Quantum Max Cut on a graph with 6 vertices and 10 edges, with weights

On 6 qubits, hᵢⱼ = (1 − SWAPᵢⱼ)/2 projects on a singlet. Bound the top eigenvalue λ of Σ w hᵢⱼ over the 10 edges:
w = 3 on 1–2, 1–3, 2–3, 2–4, 2–5, 3–4, 3–5
w = 1 on 4–5, 4–6, 5–6

Bounds are rounded outwards (lower ones down, upper ones up). Percentages come from the printed bounds, and the share of λ that the matching achieves is rounded down.

Any state's score bounds λ from below. A maximum cut, {1,4,5} | {2,3,6}, misses 2–3, 4–5, and scores 20/2 as a product state. Singlets on the matching 1–3, 2–5, 4–6 leave 1/4 on the other edges, and score 7 + 17/4 = 11.25.

From above, a star of d edges has Σh ≤ (d+1)/2, so the positive parts of 2⟨h⟩ − 1 form a fractional matching. Its dual, yᵢ + yⱼ ≥ w with y = 5/2 on {2,3} and 1/2 on {1,4,5,6}, gives λ ≤ (24 + 7)/2 = 15.5.

Squares of Hermitian operators are nonnegative, and expand by h² = h and {hᵢⱼ, hᵢₖ} = (hᵢⱼ + hᵢₖ − hⱼₖ)/2. Images are under the 4 symmetries generated by (4 5) and (2 3).
  (9 − 5h₁₂ − 6h₂₃ − 4(h₂₄ + h₂₅))² = 81 − 30h₁₂ − 33h₂₃ − 26(h₂₄ + h₂₅) − 15h₁₃ − 10(h₁₄ + h₁₅) − 12(h₃₄ + h₃₅) − 8h₄₅, weight 58, 2 images
  (7 − 3(h₂₄ + h₃₄) − 5h₄₅ − 4h₄₆)² = 49 − 15(h₂₄ + h₃₄) − 20h₄₅ − 18h₄₆ − 4.5h₂₃ − 7.5(h₂₅ + h₃₅) − 6(h₂₆ + h₃₆) − 10h₅₆, weight 18, 2 images
  (3 − 2(h₄₆ + h₅₆))² = 9 − 6(h₄₆ + h₅₆) − 2h₄₅, weight 61
The weighted sum is ≥ 0, with constant 2×58×81 + 2×18×49 + 61×9 = 11709. Dropping non-edges, each coefficient of −h should reach 870w:
  1–2, 1–3: 58×30 + 58×15 = 2610
  2–3: 2×58×33 + 2×18×4.5 = 3990
  2–4, 2–5, 3–4, 3–5: 58×26 + 58×12 + 18×15 + 18×7.5 = 2609, short by 1 each
  4–5: 2×58×8 + 2×18×20 + 61×2 = 1770
  4–6, 5–6: 18×18 + 18×10 + 61×6 = 870
Since h ≤ 1, λ ≤ (11709 + 4)/870 < 13.4633.

Diagonalization certifies 13.37228 ≤ λ ≤ 13.37229. Measured from the lower end, the stars are 16% off and these squares 0.68%. At level k of a hierarchy, a semidefinite program finds the best sum of squares of degree-k polynomials in Paulis or swaps:
  Pauli level 1 (8 moments): λ ≤ 18.0001, 35% off
  swap level 1 (25 moments): λ ≤ 13.37250, 0.0016% off
  Pauli level 2 (25 moments): λ ≤ 13.37229, <0.001% off
  swap level 2 (31 moments, 0.1 s): λ ≤ 13.37229, <0.001% off

Total spin 3 scores 0. For each lower total spin S, the top eigenvalue, and its bound from swap level 1 with ⟨hS²⟩ = S(S+1)⟨h⟩ imposed:
  S = 2, irrep [5,1], dimension 6 − 1 = 5: x/2 ≈ 7.665, where x³ − 24x² + 147x − 216 = 0; bound 7.666
  S = 1, irrep [4,2], dimension 15 − 6 = 9: x/2 ≈ 12.301, where x⁴ − 66x³ + 1563x² − 15606x + 54360 = 0; bound 12.302
  S = 0, irrep [3,3], dimension 20 − 15 = 5: x/2 ≈ 13.372, where x² − 42x + 408 = 0; bound 13.373
Only S = 0 has a bound reaching λ.

By the printed squares alone, the matching achieves 11.25/13.4633 ≥ 83.5% of λ.